24 spin-polarized electrons on Haldane's sphere at 2l = 44 with V₁, V₃ and V₅ repulsion

N = 24 spin-polarized electrons share the 45 orbitals of one Landau level on a sphere, a finite shell with l = 22. That is one flux quantum below the value 2l = 2 N − 3 of the Moore–Read ν = 1/2 state. With n_m the number of pairs of angular momentum 2l − m (m odd), and Haldane's pseudopotentials V_m as coefficients,
H = n₁ + 0.5 n₃ + 0.25 n₅.
Bound the ground-state energy E.

Bounds are rounded outwards (lower ones down, upper ones up), and the certificate's constant down. Gaps come from the printed numbers, and the shares of the excess are rounded to sum to 100%.

The 22 numbers n_m ≥ 0 sum to 276. Spread evenly over the pair states they give 41.33, the mean energy of all 3.8×10¹² states. The occupations 111000000011111111111100000000000111111111000 of the L_z orbitals give E ≤ 35.35. An unrestricted determinant (1 s) gives E ≤ 35.02. Gaps to the best upper bound are given as shares of the 6.31 gained below that mean.

Minimizing ⟨H⟩ over mean n_m, under conditions that every state obeys, bounds E from below. The rank-k density multipole has the square G_k = 24 + 2 Σ R_k(m) n_m ≥ 0, where the 6j symbol in R_k(m) = 45(−1)^m{22 22 44−m; 22 22 k} makes it a polynomial in x = (44 − m)(45 − m)/1012 − 1: R₁ = x, R₂ = (3036 x² + 3 x − 1012)/2021. The 21 holes form h_m = n_m − (1/15) w_m ≥ 0 pairs in a channel of w_m states, so n₁ ≥ 29/5, n₃ ≥ 83/15, n₅ ≥ 79/15 and so on.
The G_k with k ≤ 2 leave the bound at the trivial 0.
With G₁, …, G₃ alone, the minimum 17.76 has n₃ ≈ 35.53, n₇ ≈ 111.06, n₂₃ ≈ 8.13 and n₂₅ ≈ 121.28, where R₃ ≈ −0.186, −0.439, 0.416, 0.330 and G₁ = G₂ = G₃ = 0. Dually, with rounded multipliers, every V_m ≥ 0.1232 + 0.4685 R₁ + 0.5002 R₂ + 0.3858 R₃, and Σ R_k n_m ≥ −12, so E ≥ 276·0.1232 − 12·1.3545 ≥ 17.74.
With G₁, …, G₄ alone, the minimum 24.94 has n₁ ≈ 24.94, n₇ ≈ 111.41, n₂₁ ≈ 108.25, n₂₃ ≈ 7.65 and n₄₃ ≈ 23.74, where R₄ ≈ 0.058, −0.101, −0.211, −0.350, 0.980 and G₁ = G₂ = G₃ = G₄ = 0. Dually, again with rounded multipliers, every V_m ≥ 0.1540 + 0.4308 R₁ + 0.5212 R₂ + 0.3786 R₃ + 0.1345 R₄, so E ≥ 276·0.1540 − 12·1.4651 ≥ 24.92.
With G₁, …, G₅ alone, the minimum 25.16 has n₁ ≈ 25.17, n₇ ≈ 110.37, n₁₉ ≈ 13.11, n₂₁ ≈ 99.39, n₃₇ ≈ 5.62 and n₃₉ ≈ 22.34, where R₅ ≈ −0.186, 0.279, −0.321, −0.189, −0.315, −0.597 and G₁ = G₂ = G₃ = G₄ = G₅ = 0.
With G₁, …, G₈ alone, the minimum 27.02 has n₁ ≈ 22.59, n₃ ≈ 8.87, n₇ ≈ 95.44, n₁₇ ≈ 74.53, n₂₇ ≈ 60.45, n₂₉ ≈ 0.325 and n₄₃ ≈ 13.78, where R₈ ≈ −0.454, 0.290, −0.269, −0.142, 0.316, 0.165, 0.929 and G₁ = G₂ = G₃ = G₄ = G₇ = G₈ = 0.
Each row gives the bound, and the multipole that its minimum violates most, both from unrounded n_m.
conditions | E ≥ | gap | worst multipole | time
G_k, k ≤ 2 | 0.00 | 555% | G₃ = −258 | 1 ms
G_k, k ≤ 3 | 17.76 | 274% | G₄ = −136 | 2 ms
G_k, k ≤ 4 | 24.94 | 160% | G₇ = −74 | 2 ms
G_k, k ≤ 5 | 25.16 | 156% | G₈ = −101 | 3 ms
G_k, k ≤ 6 | 25.16 | 156% | G₈ = −101 | 3 ms
G_k, k ≤ 8 | 27.02 | 127% | G₉ = −116 | 6 ms
G_k, k ≤ 10 | 28.31 | 106% | G₁₃ = −78 | 10 ms
G_k, k ≤ 12 | 28.31 | 106% | G₁₃ = −78 | 20 ms
G_k, k ≤ 16 | 29.82 | 82% | G₂₁ = −39 | 60 ms
G_k, k ≤ 20 | 29.82 | 82% | G₂₁ = −39 | 0.1 s
G_k, k ≤ 28 | 30.22 | 76% | G₃₄ = −1.8 | 0.1 s
G_k, k ≤ 44 | 30.22 | 76% | all ≥ 0 | 0.3 s
all G_k, holes | 30.38 | 74% | all ≥ 0 | 0.4 s

A rounded certificate for the full linear program subtracts
0.2327 G₁ + 0.2508 G₂ + 0.1638 G₃ + 0.0542 G₄ + 0.0118 G₇ + 0.0095 G₈ + 0.0043 G₉ + 0.0029 G₁₂ + 0.0173 G₁₃ + 0.0234 G₁₄ + 0.0182 G₁₅ + 0.0035 G₁₆ + 0.014 G₂₁ + 0.0302 G₂₂ + 0.0379 G₂₃ + 0.0247 G₂₄ + 0.0108 G₂₅ + 0.0006 G₂₆ + 0.0369 h₁₃ + 0.0024 h₃₃ + 0.0227 h₄₃
from H, leaving the constant −21.69120 and pair energies ≥ 0.18855. So E ≥ 276·0.18855 − 21.69120 ≥ 30.34. The best trial state's excess of 4.68 over that sits, by unrounded values, in G₃ (15%), G₂ (14%), h₁₃ (9%), G₄ (7%), G₂₃ (7%) and G₁₄ (7%), with the other 41% in smaller terms. The unrounded certificate, which isn't printed, proves the stronger 30.38.

For cubic O, O†O + OO† has no three-body part, so it constrains the n_m too. Its positivity for O = a†a†a† (T1: 61 blocks up to 8×8, 0.2 s) gives 30.95 (gap 65%). Adding O = a†a†a (T2: 65 blocks up to 22×22, 0.6 s) gives 33.11 (gap 30%). In all, 33.11 ≤ E ≤ 35.02, with the lower bound from the run with T2, whose own certificate isn't printed.

The mean n_m for m ≤ 19 at each optimum, and the structure factor from all the unrounded n_m (uncertified):
m | x | spread evenly | linear program | + T1, T2 | best trial
1 | 0.87 | 24.25 | 16.54 | 16.75 | 19.01
3 | 0.70 | 23.14 | 24.16 | 23.49 | 19.95
5 | 0.54 | 22.02 | 7.05 | 18.51 | 24.12
7 | 0.39 | 20.91 | 51.74 | 32.66 | 25.43
9 | 0.25 | 19.79 | 22.56 | 20.87 | 22.10
11 | 0.11 | 18.68 | 8.66 | 16.78 | 17.98
13 | −0.02 | 17.56 | 4.20 | 13.15 | 15.66
15 | −0.14 | 16.45 | 18.42 | 14.86 | 14.66
17 | −0.25 | 15.33 | 22.25 | 16.83 | 14.63
19 | −0.36 | 14.22 | 16.60 | 15.27 | 14.74
G_k/24 for k = 1, …, 12, linear program: 0, 0, 0, 0, 0.88, 2.09, 0, 0, 0, 1.27, 2.60, 0.
+ T1, T2: 0.01, 0.02, 0.08, 0.20, 0.73, 1.33, 0.45, 0.41, 0.56, 0.97, 0.99, 0.61.
Best trial: 0.04, 0.10, 0.18, 0.26, 0.82, 1.10, 0.44, 0.49, 0.54, 0.59, 0.62, 0.61.

Adding ⟨H⟩ ≤ 35.02 and extremizing each quantity proves that every ground state has 11.04 ≤ ⟨n₁⟩ ≤ 23.77, 11.39 ≤ ⟨n₃⟩ ≤ 37.32, 2.72 ≤ ⟨G₆⟩ ≤ 54.52 and G₁ ≤ 8.67. As L(L + 1) = 506 G₁, its angular momentum is L ≤ 65, out of a possible 252.